Pairing of 18 active electrons in shells of a circular disc: quasi-spin bounds

Above ten frozen levels, the model keeps seven levels at ε = 0, 0.4, 0.8, 2.7, 2.8, 4, 4.4 (in model units), with room for Ω = 2, 2, 2, 2, 2, 2, 1 time-reversed pairs. All 18 electrons are paired (seniority 0). With p_j pairs in level j, and S₊ = Σ S_j₊ creating a pair in any state,
H = 0.8 p₂ + 1.6 p₃ + 5.4 p₄ + 5.6 p₅ + 8 p₆ + 8.8 p₇ − G S₊S₋, G = 0.5.
Bound the lowest energy E in this sector.

Bounds are rounded outwards (lower ones down, upper ones up), and the terms that go into them to the safe side. Gaps come from the printed numbers, unless stated otherwise.

The levels are quasi-spins 1, 1, 1, 1, 1, 1, 1/2, with S_j₊S_j₋ = p_j(Ω_j − p_j + 1). The Fermi sea p = (2, 2, 2, 2, 1, 0, 0) gives E ≤ 21.2 − 0.5·(2·1 + 2·1 + 2·1 + 2·1 + 1·2) = 16.2. The total quasi-spin is ≤ 13/2, so its Casimir gives S₊S₋ ≤ 9·5 = 45 and E ≥ 21.2 − 0.5·45 = −1.3. The state φ that attains 45 fills each level to 9/13, and has energy (9/13)·51.6 − 22.5 ≤ 13.23.

Schur complement. The state φ draws 9 of 13 places without replacement, so its energy variance is (9·4/12)·[332.88/13 − (51.6/13)²] ≤ 29.555. Orthogonal to φ the quasi-spin is ≤ 11/2, so S₊S₋ ≤ 8·4 and H ≥ 21.2 − 0.5·32 = 5.2. With φ's energy rounded down, the lower root of (13.223 − E)(5.2 − E) = 29.555 gives E ≥ 2.45.

Pair vibrations (RPA). Close the lowest five levels, with ten pairs and energy 26.8. Let b = S_j₋/√Ω_j above and S_j₊/√Ω_j below. Then b†b is at most the number of excitations and [b, b†] ≤ 1, so Bogoliubov's sum of squares for true bosons, if stable, still bounds H from below. Give the bosons the coupling 0.15, and bound the other 0.35 of G by the Casimir. The modes solve
2/z + 2/(z − 0.8) + 2/(z − 1.6) + 2/(z − 5.4) + 2/(z − 5.6) + 2/(8 − z) + 1/(8.8 − z) = 1/0.15.
At z = 6.572 the left side is at most 0.30433 + 0.34651 + 0.40226 + 1.70649 + 2.05762 + 1.40057 + 0.44884 < 1/0.15, so this chemical potential is stable, and the roots below that are ≤ 0.172, 1.03, 2.025, 5.49 and 6.572. Their shifts from the closed levels give the zero-point energy, and the missing pair counts at the chemical potential, so E ≥ 26.8 − 6.572 − (0.172 − 0) − (1.03 − 0.8) − (2.025 − 1.6) − (5.49 − 5.4) − (6.572 − 5.6) − 0.35·45 ≥ 2.58.

Two-level pieces. Write H as a sum of six pieces, each with one step of the spectrum and a share of G, so that E is at least the sum of their minima. With q pairs above level k, a piece is tridiagonal in q, for two quasi-spins that Perron–Frobenius makes maximal.
k | piece | quasi-spins | q | lowest ≥
1 | 0.8 q − 0.005 S₊S₋ | 1, 11/2 | 7 to 9 | 5.413
2 | 0.8 q − 0.035 S₊S₋ | 2, 9/2 | 5 to 9 | 2.841
3 | 3.8 q − 0.255 S₊S₋ | 3, 7/2 | 3 to 7 | 4.070
4 | 0.2 q − 0.015 S₊S₋ | 4, 5/2 | 1 to 5 | −0.138
5 | 2.4 q − 0.185 S₊S₋ | 5, 3/2 | 0 to 3 | −4.838
6 | 0.8 q − 0.005 S₊S₋ | 6, 1/2 | 0 to 1 | −0.182
Piece 1 has diagonal (5.415, 6.23, 7.065) and off-diagonal −0.005·(8, √54). Shifted by −5.413, its pivots are 0.00200, 0.0170, 1.6 > 0.
Piece 5 has diagonal (−3.33, −2.595, −1.12, 1.095) and off-diagonal −0.185·(√54, √96, √84). Shifted by 4.838, its pivots are 1.51, 1.02, 0.489, 0.050 > 0.
Piece 6 has diagonal (−0.18, 0.595) and off-diagonal −0.005·(6). Shifted by 0.182, its pivots are 0.00200, 0.33 > 0.
Summing all six, E ≥ 7.16.

Barta. No off-diagonal element of H is positive, so E is at least the least local energy Hψ/ψ of any ψ > 0. With the amplitude Π x_j^p_j on each placement of the 9 pairs, Hψ/ψ = Σ 2ε_j p_j − G[9 + (Σ p_j/x_j)(Σ (Ω_j − p_j) x_j)]. For x = 1, 0.931, 0.864, 0.545, 0.522, 0.319, 0.297, the five lowest of the 140 fillings p and the highest are
(2, 2, 2, 0, 1, 2, 0): 26.4 − 0.5·(9 + 14.649·1.909) ≥ 7.91
(2, 2, 2, 0, 0, 2, 1): 29.6 − 0.5·(9 + 16.1·2.134) ≥ 7.92
(2, 2, 2, 2, 1, 0, 0): 21.2 − 0.5·(9 + 12.049·1.457) ≥ 7.92
(2, 2, 2, 1, 2, 0, 0): 21.4 − 0.5·(9 + 12.13·1.48) ≥ 7.92
(0, 0, 2, 2, 2, 2, 1): 50 − 0.5·(9 + 19.453·3.862) ≥ 7.93
(0, 2, 2, 2, 2, 0, 1): 35.6 − 0.5·(9 + 15.332·2.638) ≥ 10.87
So E ≥ 7.91.

The projected BCS state (S₁₊ + 0.92 S₂₊ + 0.83 S₃₊ + 0.47 S₄₊ + 0.45 S₅₊ + 0.29 S₆₊ + 0.25 S₇₊)⁹|0⟩/9! has a squared norm of about 0.0882, the t⁹ coefficient of (1 + t)² (1 + 0.8464 t)² (1 + 0.6889 t)² (1 + 0.2209 t)² (1 + 0.2025 t)² (1 + 0.0841 t)² (1 + 0.0625 t). It has ⟨p⟩ ≈ 1.81, 1.78, 1.73, 1.31, 1.27, 0.782, 0.316 and, from unrounded values, Σ 2ε_j⟨p_j⟩ ≤ 27.4057 and ⟨S₊S₋⟩ ≥ 37.1291, so E ≤ 27.4057 − 0.5·37.1291 ≤ 8.842. Barta's least and greatest local energies Hψ/ψ for a converged ψ > 0 (140 components, 30 ms) give 8.829 ≤ E ≤ 8.830, with ⟨p⟩ ≈ 1.81, 1.78, 1.74, 1.31, 1.27, 0.771, 0.316. That upper bound is a gain of 7.37 on the sea, of which this projected state misses 0.16%.

The column G = 0.5 gives the gap from each lower bound above to 8.830, as a share of that gain. The other two use their own gains, and retuned, unrounded bounds.
method | G = 0.125 | G = 0.5 | G = 2 | time
Casimir | 873% | 137% | 24% | <1 ms
Schur | 953% | 87% | 1.8% | <1 ms
bosons | 91% | 85% | 17% | 0.2 s
two-level pieces | 197% | 23% | 1.1% | 0.2 s
Barta | 80% | 12% | 0.60% | 40 ms